An acceptor in a spherical valence band under uniaxial strain

The Luttinger parameters are γ₁ = 1 and γ₂ = γ₃ = 0.4. With spin-3/2 matrices J, in effective atomic units, H = p² − 0.4(p·J)² + J_z² − 1/r. Enclose E, the lowest level with F_z = L_z + J_z = 3/2 and odd parity, in the 3D continuum.

Bounds are rounded outwards (lower ones down, upper ones up). Gaps and percentages come from the printed numbers.

The bands' inverse masses are 0.2 and 1.8. At p = 0 the states J_z = 3/2, 1/2, −1/2, −3/2 have energies 2.25, 0.25, 0.25 and 2.25, so the lowest edge is E₀ = 0.25. The kinetic energy is ½p·Gp for a 12×12 matrix G, whose symmetric choice has eigenvalues −0.6 (×4), 1.4 (×6) and 3 (×2). The momenta commute, so 0.8iε_abc J_c can be added to G_ab for free, which makes them 0.2 (×10) and 5 (×2).

The kinetic energy is at least 0.1p², and the sector's lowest Coulomb level has n = 2, so E ≥ −1/(2·0.2·2²) + 0.25 ≥ −0.3750. From above, the trial function r e^(−λr) with nℓ, m, spin = 2p, 1, 1/2 has ⟨H⟩ = 0.42λ² − 0.5λ + 0.25, and λ = 0.6 gives E ≤ 0.1012.

To prove E ≥ ε, show that H − ε has no negative eigenvalue. For a share t of the kinetic energy, write H − ε = [t(p² + λ²)/2 − 1/r] + W. The bracket is diagonal in the Sturmians, which are Coulomb functions with the common exponent λ and ⟨1/r⟩ = 1. Its entries are tλn − 1, with n = radial nodes + ℓ + 1, so only the first few are negative. W is a sum of squares ‖Xψ‖². Projecting each Xψ on a few Sturmians can only lower it, and leaves a finite matrix (Bazley–Fox).

Now every square is projected on n ≤ N + 1 and ℓ ≤ max ℓ + 1. The upper bound is Rayleigh–Ritz's on n ≤ N, with its own λ, and both are checked in interval arithmetic.
N | max ℓ | functions | λ | t | lower | upper | gap/binding | seconds, given λ
2 | 1 | 2 | 2 | 0.19 | −0.18 | 0.099 | 1.3 | 0.08
3 | 2 | 4 | 1.7 | 0.19 | −0.039 | 0.096 | 0.65 | 0.09
4 | 3 | 10 | 1.5 | 0.198 | 0.013 | 0.061 | 0.23 | 0.08
6 | 5 | 26 | 1.5 | 0.18 | 0.0404 | 0.0463 | 0.029 | 0.09
8 | 6 | 46 | 1.5 | 0.18 | 0.04273 | 0.04399 | 0.0061 | 0.08
11 | 7 | 92 | 1.5 | 0.18 | 0.043126 | 0.04332 | 9.4e-4 | 0.1
15 | 8 | 148 | 2 | 0.1 | 0.043193 | 0.043223 | 1.5e-4 | 0.2
21 | 9 | 280 | 2.5 | 0.066 | 0.0432077 | 0.04321052 | 1.4e-5 | 0.3
29 | 11 | 496 | 3 | 0.045 | 0.04320945 | 0.04320970 | 1.2e-6 | 0.8
34 | 13 | 690 | 3 | 0.045 | 0.043209566 | 0.043209641 | 3.6e-7 | 2
The binding energy obeys 0.206790359 ≤ E₀ − E ≤ 0.206790434, and relative gaps use its lower end. The earlier lower bound falls short of the best upper one by 202% (heaviest mass).

At N = 21 and ε = 0.0432077, W = ½p·(G − 0.066)p + diag(2.0005423, 0.0005423, 0.0005423, 2.0005423).

Keeping only the lowest angular momenta, at N = 21 and the same λ, with t searched afresh:
max ℓ | its weight in ψ at N = 34 (uncertified) | lower | upper
1 | 0.9187 | −0.19 | 0.095
3 | 0.0778 | 0.026 | 0.0461
5 | 0.0033 | 0.04273 | 0.04335
7 | 1.3e-4 | 0.043192 | 0.0432157

The best Ritz function's moments (uncertified), with the first trial's in brackets, are ⟨1/r⟩ ≈ 0.535 (0.300), ⟨r⟩ ≈ 2.61 (4.17), ⟨p²⟩ ≈ 1.36 (0.360), ⟨J_z⟩ ≈ 0.471 (0.500) and ⟨J_z²⟩ ≈ 0.311 (0.250).

Other levels, bounded the same way:
sector | level | lower | upper | level − E ≥ | ≤
F_z = 3/2, even | 1 | 0.1148 | 0.1165 | 0.0715 | 0.0733
F_z = 1/2, even | 1 | −0.71180 | −0.71160 | −0.75501 | −0.75480
F_z = 1/2, odd | 1 | 0.03365 | 0.03366 | −0.00956 | −0.00954

Varying the coefficient of J_z²:
coefficient of J_z² | E₀ | binding at least | at most
0 | 0 | 0.57116 | 0.57118
0.5 | 0.125 | 0.27055 | 0.27056
1 | 0.25 | 0.20679 | 0.20680
2 | 0.5 | 0.17994 | 0.17995
4 | 1 | 0.16964 | 0.16965